Building the Kantorovich potential of four electrons on 12 sites of a honeycomb lattice

A finite lattice model has four electrons, at most one per site. Along two unit vectors at 60°, the sites are A (5,0), B (0,1), C (1,1), D (3,1), E (4,1), F (1,2), G (2,2), H (4,2), J (0,3), K (2,3), L (3,3), M (1,4):

           A
  B C   D E
     F G   H
    J   K L
       M

The Coulomb pair energy 36/r is rounded to w = 36, 21, 18, 14, 12, 10, 10, 9, 8, 8 at squared distances r² = 1, 3, 4, 7, 9, 12, 13, 16, 19, 21. The mean occupations are ρ = A 0.2, B 0.2, C 0.3, D 0.5, E 0.3, F 0.4, G 0.5, H 0.3, J 0.3, K 0.4, L 0.3, M 0.3. A plan is a mixture of configurations (lists of occupied sites) with these means, and V is the least mean repulsion of any plan. No quantum state with these occupations has less.

The pair energies are
  B  C  D  E  F  G  H  J  K  L  M
A 8 10 21 36 10 14 21  8 12 14  9
B   36 12  9 21 14  8 18 10  8 10
C      18 12 36 21 10 21 14 10 12
D         36 21 36 21 14 21 18 14
E            14 21 36 10 18 21 12
F               36 12 36 21 14 18
G                  18 21 36 21 21
H                     10 21 36 14
J                        18 12 21
K                           36 36
L                              21

Given any potential u on the sites, call a configuration's repulsion minus its sum of u its net energy. If c is the lowest of the 495 net energies, averaging gives V ≥ c + Σ u_i ρ_i. Start from the Hartree potential Σ_{j≠i} w_ij ρ_j, rounded: u = A 57, B 54, C 68, D 78, E 78, F 82, G 89, H 70, J 67, K 84, L 74, M 67. The lowest is BEFK, with c = 93 − 54 − 78 − 82 − 84 = −205, so V ≥ −205 + 299.3 = 94.3.

If every lowest configuration has at most k electrons in a set S, but ρ(S) > k, raising u on S by δ gains δ(ρ(S) − k), until a fuller configuration ties. Each step scans many sets for an S with a large gain. It lists the configurations that are lowest, then one that ties with them soonest and its present net energy.
1. S = ABCDFGHJKLM has ρ = 3.7 but gets 3 from BEFK. ACGL has 4 there, at 90 − 57 − 68 − 89 − 74 = −198, so δ = 7. Now u = (64, 61, 75, 85, 78, 89, 96, 77, 74, 91, 81, 74), c = −226, V ≥ 99.2.
2. S = DJ has ρ = 0.8 but gets none from ACGL, BEFK, CGHM. AGJL has 1 there, at 90 − 64 − 96 − 74 − 81 = −225, so δ = 1. Now u = (64, 61, 75, 86, 78, 89, 96, 77, 75, 91, 81, 74), c = −226, V ≥ 100.
3. S = DEG has ρ = 1.3 but gets 1 from ACGL, AGJL, BEFK, CEJK, CGHM, DFHK, DFHM. CEGL has 2 there, at 106 − 75 − 78 − 96 − 81 = −224, so δ = 2. Now u = (64, 61, 75, 88, 80, 89, 98, 77, 75, 91, 81, 74), c = −228, V ≥ 100.6.
4. S = BDG has ρ = 1.2 but gets at most 1 from ACGL, AGJL, BEFK, CEGL, CEGM, CEJK, CGHM, DFHK, DFHM, EGJL. BEGL has 2 there, at 94 − 61 − 80 − 98 − 81 = −226, so δ = 2. Now u = (64, 63, 75, 90, 80, 89, 100, 77, 75, 91, 81, 74), c = −230, V ≥ 101.
5. S = BCDGJK has ρ = 2.2 but gets at most 2 from ACGL, AGJL, BEFK, BEGL, BEGM, CEGL, CEGM, CGHM, DFHK, DFHM, EGJL. BDHK has 3 there, at 93 − 63 − 90 − 77 − 91 = −228, so δ = 2. Now u = (64, 65, 77, 92, 80, 89, 102, 77, 77, 93, 81, 74), c = −234, V ≥ 101.4.

No set is short now, yet the lowest configurations still can't be mixed into ρ. Maximizing over all potentials at once, a linear program, gives u = (64, 65, 77, 96, 79, 91, 106, 76, 78, 90, 78, 73), c = −236 and V ≥ 101.5. Its lowest configurations do yield a plan, which attains that bound:
probability | configuration | repulsion | sum of u
0.3 | DFHK | 21 + 21 + 21 + 12 + 21 + 21 = 117 | 353
0.2 | AGJL | 14 + 8 + 14 + 21 + 21 + 12 = 90 | 326
0.2 | CEGM | 12 + 21 + 12 + 21 + 12 + 21 = 99 | 335
0.1 | BDFK | 12 + 21 + 10 + 21 + 21 + 21 = 106 | 342
0.1 | BEGM | 9 + 14 + 10 + 21 + 12 + 21 = 87 | 323
0.1 | CDJL | 18 + 21 + 10 + 14 + 18 + 12 = 93 | 329
Hence V = 0.3·117 + 0.2·90 + 0.2·99 + 0.1·106 + 0.1·87 + 0.1·93 = 101.5, which is 48.12 below the mean field, Σ_{i<j} w_ij ρ_i ρ_j = 149.62. Relative to that 48.12, the gap was 15% initially, 4.8% after step 1, 1.9% after step 3, 1.0% after step 4 and 0.21% after step 5.